Quantum Max Cut on a graph with 10 vertices and 15 edges

On 10 qubits, hᵢⱼ = (1 − SWAPᵢⱼ)/2 projects on a singlet. Bound the top eigenvalue λ of Σ hᵢⱼ over the 15 edges 1–2, 1–3, 2–3, 3–4, 3–10, 4–5, 4–8, 5–6, 5–8, 5–10, 6–7, 7–8, 7–10, 8–9, 9–10.

Bounds are rounded outwards (lower ones down, upper ones up). Percentages come from the printed bounds, and the share of λ that the matching achieves is rounded down.

Any state's score bounds λ from below. A maximum cut, {1,2,4,6,8,10} | {3,5,7,9}, misses 1–2, 4–8, and scores 13/2 as a product state. Singlets on the matching 1–2, 3–10, 4–5, 6–7, 8–9 leave 1/4 on the other edges, and score 5 + 10/4 = 7.5.

From above, a star of d edges has Σh ≤ (d+1)/2, so the positive parts of 2⟨h⟩ − 1 form a fractional matching. Its dual, yᵢ + yⱼ ≥ 1 with y = 1/2 on every vertex, gives λ ≤ (15 + 5)/2 = 10.

Squares of Hermitian operators are nonnegative, and expand by h² = h and {hᵢⱼ, hᵢₖ} = (hᵢⱼ + hᵢₖ − hⱼₖ)/2.
  (4 − 3h₃,₄ − 2h₄,₅ − h₄,₈)² = 16 − 10.5h₃,₄ − 8h₄,₅ − 4.5h₄,₈ − 3h₃,₅ − 1.5h₃,₈ − h₅,₈, weight 26
  (3 − 2(h₅,₆ + h₆,₇))² = 9 − 6(h₅,₆ + h₆,₇) − 2h₅,₇, weight 45
  (6 − h₄,₈ − 2h₅,₈ − 3(h₇,₈ + h₈,₉))² = 36 − 7h₄,₈ − 13h₅,₈ − 18(h₇,₈ + h₈,₉) − h₄,₅ − 1.5(h₄,₇ + h₄,₉) − 3(h₅,₇ + h₅,₉) − 4.5h₇,₉, weight 15
  (5 − 2(h₃,₁₀ + h₅,₁₀ + h₇,₁₀ + h₉,₁₀))² = 25 − 10(h₃,₁₀ + h₅,₁₀ + h₇,₁₀ + h₉,₁₀) − 2(h₃,₅ + h₃,₇ + h₃,₉ + h₅,₇ + h₅,₉ + h₇,₉), weight 27
  (3 − 2(h₁,₂ + h₁,₃ + h₂,₃))² = 9 − 6(h₁,₂ + h₁,₃ + h₂,₃), weight 45
  (3 − 2(h₄,₅ + h₄,₈ + h₅,₈))² = 9 − 6(h₄,₅ + h₄,₈ + h₅,₈), weight 8
The weighted sum is ≥ 0, with constant 26×16 + 45×9 + 15×36 + 27×25 + 45×9 + 8×9 = 2513. Dropping non-edges, each coefficient of −h should reach 270:
  1–2: 45×6 = 270
  1–3, 2–3: 45×6 = 270
  3–4: 26×10.5 = 273
  3–10: 27×10 = 270
  4–5: 26×8 + 15×1 + 8×6 = 271
  4–8: 26×4.5 + 15×7 + 8×6 = 270
  5–6: 45×6 = 270
  5–8: 26×1 + 15×13 + 8×6 = 269, short by 1
  5–10: 27×10 = 270
  6–7: 45×6 = 270
  7–8: 15×18 = 270
  7–10: 27×10 = 270
  8–9: 15×18 = 270
  9–10: 27×10 = 270
Since h ≤ 1, λ ≤ (2513 + 1)/270 < 9.3112.

Diagonalization certifies 8.85923 ≤ λ ≤ 8.85924. Measured from the lower end, the stars are 13% off and these squares 5.1%. At level k of a hierarchy, a semidefinite program finds the best sum of squares of degree-k polynomials in Paulis or swaps:
  Pauli level 1 (37 moments): λ ≤ 12.3981, 40% off
  swap level 1 (471 moments, 0.1 s): λ ≤ 8.8713, 0.14% off
  Pauli level 2 (471 moments, 0.3 s): λ ≤ 8.8611, 0.021% off
  swap level 1 plus products of two edges (1438 moments, 2 s): λ ≤ 8.85924, <0.001% off

Uncertified ⟨h⟩ at swap level 1 (in brackets, the top eigenstate), for one edge of each symmetry class: 1.00 (1.00) on 1–2, 0.25 (0.25) on 1–3, 0.90 (0.91) on 3–4, 0.50 (0.49) on 3–10, 0.52 (0.51) on 4–5, 0.21 (0.20) on 4–8, 0.69 (0.69) on 5–6, 0.55 (0.56) on 5–8, 0.61 (0.62) on 5–10, 0.74 (0.74) on 6–7, 0.61 (0.61) on 7–8, 0.60 (0.60) on 7–10, 0.77 (0.78) on 8–9, 0.65 (0.65) on 9–10. The relaxation puts 7.508 on the 21 pairs within {3…8,10}, where a total spin ≥ 1/2 allows (7 − 1)(7 + 3)/8 = 7.5. That constraint alone gives 8.8698, closing 12% of the gap.

Total spin 5 scores 0. For each lower total spin S, the top eigenvalue, and its bound from swap level 1 with ⟨hS²⟩ = S(S+1)⟨h⟩ imposed:
  S = 4, irrep [9,1], dimension 10 − 1 = 9: 3.228; bound 3.228
  S = 3, irrep [8,2], dimension 45 − 10 = 35: 5.691; bound 5.783
  S = 2, irrep [7,3], dimension 120 − 45 = 75: 7.462; bound 7.600
  S = 1, irrep [6,4], dimension 210 − 120 = 90: 8.348; bound 8.539
  S = 0, irrep [5,5], dimension 252 − 210 = 42: 8.859; bound 8.869
Only S = 0 has a bound reaching λ.

By the printed squares alone, the matching achieves 7.5/9.3112 ≥ 80.5% of λ.